A moment hierarchy for spins 5/2 on a triangulated polyhedron with 10 vertices

All 10 sites have spin s = 5/2. H = Σ J Sᵢ·Sⱼ over 24 bonds:
J = 1 on the path 1–2–…–10, 1–5, 1–7, 1–8, 2–4, 2–5, 2–8, 3–8, 3–9, 4–6, 4–9, 5–7, 6–9, 6–10, 7–10, 8–10
It has 6.0×10⁷ states and 6 site symmetries. Enclose its ground-state energy E₀.

Bounds are rounded outwards (lower ones down, upper ones up). Gaps and percentages come from the printed bounds.

Luttinger–Tisza. As a matrix, J + diag(μ) ⪰ 0 for μ = 1.73 on {1,3,10}, 2.55 on {2,7,9}, 1.67 on {4,5,6} and 2.06 on {8}. Then H + ½Σ μSᵢ² is a sum of squares, and E₀ ≥ −½Σ μ s(s+1) = −½(3×1.73×8.75 + 3×2.55×8.75 + 3×1.67×8.75 + 2.06×8.75) ≥ −87.107. With s² instead, unentangled states have ⟨H⟩ ≥ −62.219.

Or split H into solvable pieces and their symmetry images, and add up the minima. S(A) sums the spins on the sites A:
  0.25 S(1,2,5)² ≥ 0.25×(1/2)×(3/2) = 0.1875; likewise S(1,5,7)², S(2,3,4)², S(3,4,9)², S(6,7,10)² and S(6,9,10)²
  0.25 S(1,2,8)² ≥ 0.25×(1/2)×(3/2) = 0.1875; likewise S(1,7,8)², S(2,3,8)², S(3,8,9)², S(7,8,10)² and S(8,9,10)²
  0.25 S(2,4,5)² ≥ 0.25×(1/2)×(3/2) = 0.1875; likewise S(4,6,9)² and S(5,6,7)²
  0.25 S(4,5,6)² ≥ 0.25×(1/2)×(3/2) = 0.1875
Pairs in several pieces get their full J: 2×0.5 = 1 on 1–2, 1–5, 1–8, 2–4, 2–8, 4–5 (and pairs equivalent by symmetry). Subtract the squares' s(s+1) terms, 12×8.75 = 105. So E₀ ≥ 6×0.1875 + 6×0.1875 + 3×0.1875 + 0.1875 − 105 = −102.

From above, couple spins of sizes a and b to c (a ⊗ b → c), step by step. In a coupled state Sᵢ acts as gᵢS(A) (projection theorem), with g = 1 at first. Joining A to B adds the energy K times the product S(A)·S(B), where K = Σ J gᵢgⱼ over the bonds between them:
  Align S(1,10) to 5: g = 1/2.
  Align S(2,9) to 5: g = 1/2.
  Align S(5,6) to 5: g = 1/2, inner bonds 1×6.25 = 6.25.
  S(2,9) with S₃, 5 ⊗ 5/2 → 5/2: product (8.75 − 30 − 8.75)/2 = −15, K = 2×1×(1/2) = 1, energy −15; g scales by (30 − 15)/8.75 = 12/7 and −5/7.
  S(2,3,9) with S₇, 5/2 ⊗ 5/2 → 5: product (30 − 8.75 − 8.75)/2 = 6.25, K = 0, energy 0; g scales by 1/2 and 1/2.
  S(1,10) with S(2,3,7,9), 5 ⊗ 5 → 6: product (42 − 30 − 30)/2 = −9, K = 2×1×(3/7)×(1/2) + 2×1×(1/2)×(1/2) = 13/14, energy −117/14; g scales by 1/2 and 1/2.
  S(1,2,3,7,9,10) with S₈, 6 ⊗ 5/2 → 7/2: product (15.75 − 42 − 8.75)/2 = −17.5, K = 3×1×(1/4) + 2×1×(3/14) + 1×(−5/28) = 1, energy −17.5; g scales by (42 − 17.5)/15.75 = 14/9 and −5/9.
  S(1,2,3,7,8,9,10) with S₄, 7/2 ⊗ 5/2 → 6: product (42 − 15.75 − 8.75)/2 = 8.75, K = 2×1×(1/3) + 1×(−5/18) = 7/18, energy 245/72; g scales by (15.75 + 8.75)/42 = 7/12 and 5/12.
  S(1,2,3,4,7,8,9,10) with S(5,6), 6 ⊗ 5 → 1: product (2 − 42 − 30)/2 = −35, K = 4×1×(49/216)×(1/2) + 2×1×(7/36)×(1/2) + 2×1×(5/12)×(1/2) = 115/108, energy −4025/108.
So E₀ ≤ 6.25 − 15 − 117/14 − 17.5 + 245/72 − 4025/108 < −68.472, with S = 1.

Matrix-product states of spin 1 keeping 10, 30, 100 and 300 multiplets (11 s) certify E₀ ≤ −71.196, −73.039, −73.352 and −73.377. From below, minimize ⟨H⟩ over moments that obey ⟨O†O⟩ ≥ 0 for O in a growing span of operators, and two commutator conditions that any ground state meets. Quadratics are Sᵢ·Sⱼ, Sᵢ×Sⱼ and the symmetric traceless tensors SᵢᵃSⱼᵇ (also with i = j). Gaps are relative to the best trial energy, −73.377:
  the identity and the 10 spins, which is Luttinger–Tisza with the best μ (12 moments, <0.1 s): E₀ ≥ −87.006, gap 19%
  + quadratics on the 24 bonds (160 moments, 0.1 s): E₀ ≥ −76.475, gap 4.2%
  + quadratics on all 45 pairs (216 moments, 0.2 s): E₀ ≥ −75.437, gap 2.8%
  + ⟨[H, Sᵢ·Sⱼ×Sₖ]⟩ = 0 (216 moments, 0.1 s): E₀ ≥ −75.276, gap 2.6%
  + ⟨[O†, [H, O]]⟩ ≥ 0 (216 moments, 0.7 s): E₀ ≥ −75.105, gap 2.4%
  + Sᵢ(Sⱼ·Sₖ) and Sᵢ·Sⱼ×Sₖ on connected sites (2177 moments, 10 s): E₀ ≥ −74.030, gap 0.89%
So −7.4030 ≤ E₀/10 ≤ −7.3377. Entanglement gains at least −62.219 + 73.377 = 11.158, and the enclosure's width, 0.653, is 5.9% of that.

The quadratics gain 11.569 in reaching −75.437. That bound falls to −77.260 (16% of the gain lost) without Sᵢ·Sⱼ, falls to −85.758 (89% of the gain lost) without Sᵢ×Sⱼ and falls to −75.479 (under 1% of the gain lost) without the tensors.

Uncertified mean ⟨Sᵢ·Sⱼ⟩ in the last relaxation (trial state in brackets), for 27 of the 45 pairs:
  distance 1: −4.30 (−4.23) on 6 pairs like 1–2, −2.67 (−2.97) on 3 pairs like 1–5, −2.12 (−2.06) on 3 pairs like 1–8, −2.92 (−2.76) on 6 pairs like 2–4, −3.00 (−3.04) on 3 pairs like 2–8, −2.45 (−2.41) on 3 pairs like 4–5
  distance 2: 4.02 (3.68) on 3 pairs like 1–3
The pieces' gap of 39% arises as the trial state's unrounded correlations give 0.25 S(1,2,5)² ≈ 1.6 against 0.1875, 0.25 S(1,2,8)² ≈ 1.9 against 0.1875, 0.25 S(2,4,5)² ≈ 2.6 against 0.1875 and 0.25 S(4,5,6)² ≈ 2.9 against 0.1875.

With ⟨H⟩ at most the trial energy, quadratics and commutators certify that in any ground state ⟨Sᵢ·Sⱼ⟩, averaged over the 3 pairs like 1–8, is in [−5.31, 1.57], which leaves its sign open. Likewise S(S+1) ≤ 14.5, so the total spin is at most 3.